Symmetry sectors of the t–J model on a graph of five sites and seven bonds

The bonds ⟨ij⟩ are 1–2, 1–3, 1–4, 2–5, 3–4, 3–5, 4–5. N electrons, at most one to a site, hop with amplitude −t and interact by Σ J(Sᵢ·Sⱼ − nᵢnⱼ/4). Enclose the lowest eigenvalue E₀, and find its symmetry, for
  (a) N = 4; t = 1; J = 2
  (b) N = 4; t = −1 on 1–2, 2–5 and 1 elsewhere; J = 1

Bounds are rounded outwards (lower ones down, upper ones up), and the distance from E₀ to the levels of any other sector is rounded down.

(a) Label an empty site 0, and order the creation operators by site, ↑ before ↓. A symmetry relabels them, and reordering gives a sign. Take Sᶻ = 0, which every multiplet has. Split the 30 states by their signs under the site swap (1 5)(3 4), the site swap (1 5) and ↑ ↔ ↓. In a sector, the amplitudes of a few configurations fix the rest, and each row below gives Hψ at one of them.

Sector (+ + +), on ↑↑↓0↓, ↑↓↑↓0, ↑0↑↓↓: [[−3, 1, 0], [1, −5, −1], [0, −2, −4]]. Each diagonal entry, less the sizes of the rest of its row, gives the start of a Gershgorin disc: −4, −7, −6. So no level is below −7.

Sector (+ + −), on ↑↑↓0↓, ↑↓↑↓0: [[−3, −1], [−1, −3]]. Gershgorin's discs start at −4, −4. So no level is below −4.

Sector (+ − +), on ↑↑↓↓0, ↑↑↓0↓, ↑↓↑↓0, ↑↓↓0↑, ↑0↑↓↓, ↑0↓↓↑: [[−2, −2, 2, 0, 0, −1], [−1, −1, −1, 2, 0, 0], [1, −1, −1, −1, −1, 0], [0, 4, −2, −3, 0, 0], [0, 0, −2, 0, −2, 2], [−2, 0, 0, 0, 4, −4]]. Its characteristic polynomial is x⁶ + 13x⁵ + 40x⁴ − 68x³ − 406x² − 324x + 148 = (x³ − x² − 6x + 2)(x³ + 14x² + 60x + 74). At x = −6.7 − u, x³ + 14x² + 60x + 74 is −(u³ + 6.1u² + 7.07u + 0.303), which has no zero for u ≥ 0, and at x = −6.6 it has the other sign, 0.344. At x = −3 − u, x³ − x² − 6x + 2 is −(u³ + 10u² + 27u + 16). So the lowest root lies between −6.7 and −6.6.

Sector (+ − −), on ↑↑↓↓0, ↑↑↓0↓, ↑↓↑↓0, ↑↓↓0↑, ↑0↓↓↑: [[−2, −2, −2, 0, −1], [−1, −1, 1, 0, 0], [−1, 1, −3, −1, 0], [0, 0, −2, −3, 0], [−2, 0, 0, 0, −4]]. Gershgorin's discs start at −7, −3, −6, −5, −6. So no level is below −7.

Sector (− + +), on ↑↑↓↓0, ↑↑↓0↓, ↑↓↑↓0: [[−2, −2, 2], [−1, −1, 1], [1, 1, −1]]. Gershgorin's discs start at −6, −3, −3. So no level is below −6.

Sector (− + −), on ↑↑↓↓0, ↑↑↓0↓, ↑↓↑↓0, ↑0↑↓↓: [[−2, −2, −2, 0], [−1, −1, −1, 0], [−1, −1, −3, −1], [0, 0, −2, −2]]. Gershgorin's discs start at −6, −3, −6, −4. So no level is below −6.

Sector (− − +), on ↑↑↓0↓, ↑↓↑↓0, ↑↓↓0↑: [[−3, −1, 2], [−1, −5, 1], [4, 2, −5]]. Its polynomial is x³ + 13x² + 44x + 32 = (x + 1)(x + 4)(x + 8). The lowest root is −8.

Sector (− − −), on ↑↑↓0↓, ↑↓↑↓0, ↑↓↓0↑, ↑0↑↓↓: [[−3, 1, 0, 0], [1, −3, 1, −1], [0, 2, −5, 0], [0, −2, 0, −4]]. Gershgorin's discs start at −4, −6, −7, −6. So no level is below −7.

So E₀ = −8, in sector (− − +). Every level of the other sectors is at least 1.00 higher. Under ↑ ↔ ↓, total spin S has the sign (−1)^(N/2 − S). The spin is even.

(b) Split the 30 states by their signs under the site swap (1 5)(3 4), the site swap (1 5) and ↑ ↔ ↓.

Sector (+ + +), on ↑↑↓0↓, ↑↓↑↓0, ↑0↑↓↓: [[−2, 1, 0], [1, −5/2, 1], [0, 2, −2]]. Gershgorin's discs start at −3, −9/2, −4. So no level is below −9/2.

Sector (+ + −), on ↑↑↓0↓, ↑↓↑↓0: [[−2, −1], [−1, −3/2]]. Gershgorin's discs start at −3, −5/2. So no level is below −3.

Sector (+ − +), on ↑↑↓↓0, ↑↑↓0↓, ↑↓↑↓0, ↑↓↓0↑, ↑0↑↓↓, ↑0↓↓↑: [[−1, −2, 1, 0, 0, 1], [−1, 0, −1, 1, 0, 0], [1/2, −1, −1/2, −1, 1, 0], [0, 2, −2, −1, 0, 0], [0, 0, 2, 0, −1, 1], [2, 0, 0, 0, 2, −2]]. Its polynomial is x⁶ + (11/2)x⁵ − 2x⁴ − (91/2)x³ − 52x² + 9x + 4 = (x + 4)(x² + (5/2)x + 1/2)(x³ − x² − 6x + 2). At x = −3 − u, x³ − x² − 6x + 2 is −(u³ + 10u² + 27u + 16). The factor x + 4 vanishes at −4 and x² + (5/2)x + 1/2 first vanishes at −5/4 − √17/4 ≈ −2.28. The lowest root is −4.

Sector (+ − −), on ↑↑↓↓0, ↑↑↓0↓, ↑↓↑↓0, ↑↓↓0↑, ↑0↓↓↑: [[−1, −2, −1, 0, 1], [−1, 0, 1, 0, 0], [−1/2, 1, −3/2, −1, 0], [0, 0, −2, −1, 0], [2, 0, 0, 0, −2]]. Gershgorin's discs start at −5, −2, −4, −3, −4. So no level is below −5.

Sector (− + +), on ↑↑↓↓0, ↑↑↓0↓, ↑↓↑↓0: [[−1, −2, 1], [−1, 0, 1], [1/2, 1, −1/2]]. Gershgorin's discs start at −4, −2, −2. So no level is below −4.

Sector (− + −), on ↑↑↓↓0, ↑↑↓0↓, ↑↓↑↓0, ↑0↑↓↓: [[−1, −2, −1, 0], [−1, 0, −1, 0], [−1/2, −1, −3/2, 1], [0, 0, 2, −1]]. Gershgorin's discs start at −4, −2, −4, −3. So no level is below −4.

Sector (− − +), on ↑↑↓0↓, ↑↓↑↓0, ↑↓↓0↑: [[−2, −1, 1], [−1, −5/2, 1], [2, 2, −3]]. Its polynomial is x³ + (15/2)x² + (27/2)x + 7 = (x + 1)(x² + (13/2)x + 7). The lowest root is −13/4 − √57/4 ≈ −5.1375.

Sector (− − −), on ↑↑↓0↓, ↑↓↑↓0, ↑↓↓0↑, ↑0↑↓↓: [[−2, 1, 0, 0], [1, −3/2, 1, 1], [0, 2, −3, 0], [0, 2, 0, −2]]. Gershgorin's discs start at −3, −9/2, −5, −4. So no level is below −5.

So E₀ = −13/4 − √57/4 ≈ −5.1375, in sector (− − +). Every level of the other sectors is at least 0.13 higher. The spin is even.